A strict-correlation bound on the ground state of three electrons hopping on 9 sites of a simple cubic lattice

A finite lattice model has three spin-½ electrons, at most two per site. The sites are A (1,0,0), B (1,1,0), C (2,1,0), D (3,1,0), E (1,0,1), F (0,1,1), G (1,1,1), H (2,1,1), J (2,1,2). The Coulomb pair energy 60/r is rounded to w = 60, 42, 35, 30, 27, 24, 19 at squared distances r² = 1, 2, 3, 4, 5, 6, 10. A pair on one site has w = 90. A neutralizing background, −(1/3)Σ_j w_ij, gives the rounded site energies v = A −138, B −151, C −149, D −115, E −143, F −124, G −161, H −154, J −121. With n_i counting the particles on site i, the Hamiltonian is Ĥ = T + Σ v_i n_i + W, where W is the total repulsion and T hops with amplitude −t = −10 along the bonds AB, AE, BC, BG, CD, CH, EG, FG, GH, HJ. E₀ is its lowest eigenvalue.

Bounds are rounded outwards (lower ones down, upper ones up). Gaps come from the printed numbers.

The pair energies are
   A  B  C  D  E  F  G  H  J
A 90 60 42 27 60 35 42 35 24
B    90 60 30 42 42 60 42 27
C       90 60 35 27 42 60 30
D          90 24 19 27 42 27
E             90 42 60 42 35
F                90 60 30 27
G                   90 60 42
H                      90 60
J                         90

Upper bounds. Without hopping, a best configuration (list of occupied sites) is ACG, with repulsion 42 + 42 + 42 = 126 and site energy −448, so E₀ ≤ −322. A trial vector from diagonalizing 324 states of least |S_z| gives E₀ ≤ −367.19, with ⟨n⟩ = A 0.38, B 0.34, C 0.50, D 0.16, E 0.41, F 0.10, G 0.60, H 0.43, J 0.10 (rounding makes them total 3.02). Gaps are relative to the 45.19 that hopping gains.

Lower bounds. For any potential u, Ĥ = (T + Σ (v_i + u_i) n_i) + (W − Σ u_i n_i). The first part describes free fermions, and is at least the sum of its lowest filled levels, which are rounded down here. The second is classical, and is at least its minimum over the 156 configurations.
1. Take u = 0. The filled levels sum to −2·178.64 − 159.87 = −517.15. The classical minimum is 73, at DFJ. So E₀ ≥ −444.15 (gap 170%).
2. Take u = −v, which leaves bare hopping. The filled levels sum to −2·26.24 − 13.73 = −66.21. The classical minimum is 126 − 448 = −322, at ACG (tied with BEH). So E₀ ≥ −388.21 (gap 47%).
3. Take the mean field of the trial occupations, Σ_{j≠i} w_ij ⟨n_j⟩ + 45⟨n_i⟩, rounded and shifted: u = (28, 45, 34, 0, 33, 11, 43, 40, 4). The filled levels sum to −2·139.86 − 127.63 = −407.35. The classical minimum is 126 − 118 = 8, at BEH. So E₀ ≥ −399.35 (gap 71%).
4. Maximize over u, which is Kohn–Sham theory with the strictly correlated functional, and round: u = (16, 30, 30, 0, 22, 10, 41, 35, 4). The filled levels sum to −2·146.15 − 133.18 = −425.48. The classical minimum is 126 − 87 = 39, at ACG (tied with ADG, AFH, BEH, BFH and CGJ). So E₀ ≥ −386.48 (gap 43%).

Before u is rounded, mixtures of the free ground states and of the classical minima share one density, A 0.44, B 0.45, C 0.44, D 0.08, E 0.43, F 0.05, G 0.52, H 0.48, J 0.11 (uncertified). The determinant of the filled levels is itself a trial state, with energy at most −358.2. The gap of 19.29 has two sources: the trial vector lies 5.61 above step 4's sum of levels and 13.68 above its classical minimum. Eight of the vector's likeliest configurations are
configuration | repulsion W | Σu | W − Σu above its minimum | probability
ACG | 42 + 42 + 42 = 126 | 87 | 0 | 0.096
CEG | 35 + 42 + 60 = 137 | 93 | 5 | 0.083
AGH | 42 + 35 + 60 = 137 | 92 | 6 | 0.061
BEH | 42 + 42 + 42 = 126 | 87 | 0 | 0.059
CEH | 35 + 60 + 42 = 137 | 87 | 11 | 0.038
BCE | 60 + 42 + 35 = 137 | 82 | 16 | 0.034
BCG | 60 + 60 + 42 = 162 | 101 | 22 | 0.033
BGH | 60 + 42 + 60 = 162 | 106 | 17 | 0.030

Changing the hopping, with u optimized anew and each gap relative to that hopping's gain:
t | E₀ ≥, with u = 0 | E₀ ≥, best u | E₀ ≤ | gap
1 | −403.8 | −328.05 | −322.82 | 638%
3 | −409.0 | −340.76 | −328.76 | 178%
10 | −444.2 | −386.48 | −367.19 | 43%
30 | −570.1 | −518.34 | −495.28 | 13%
100 | −1030.4 | −981.12 | −956.55 | 3.9%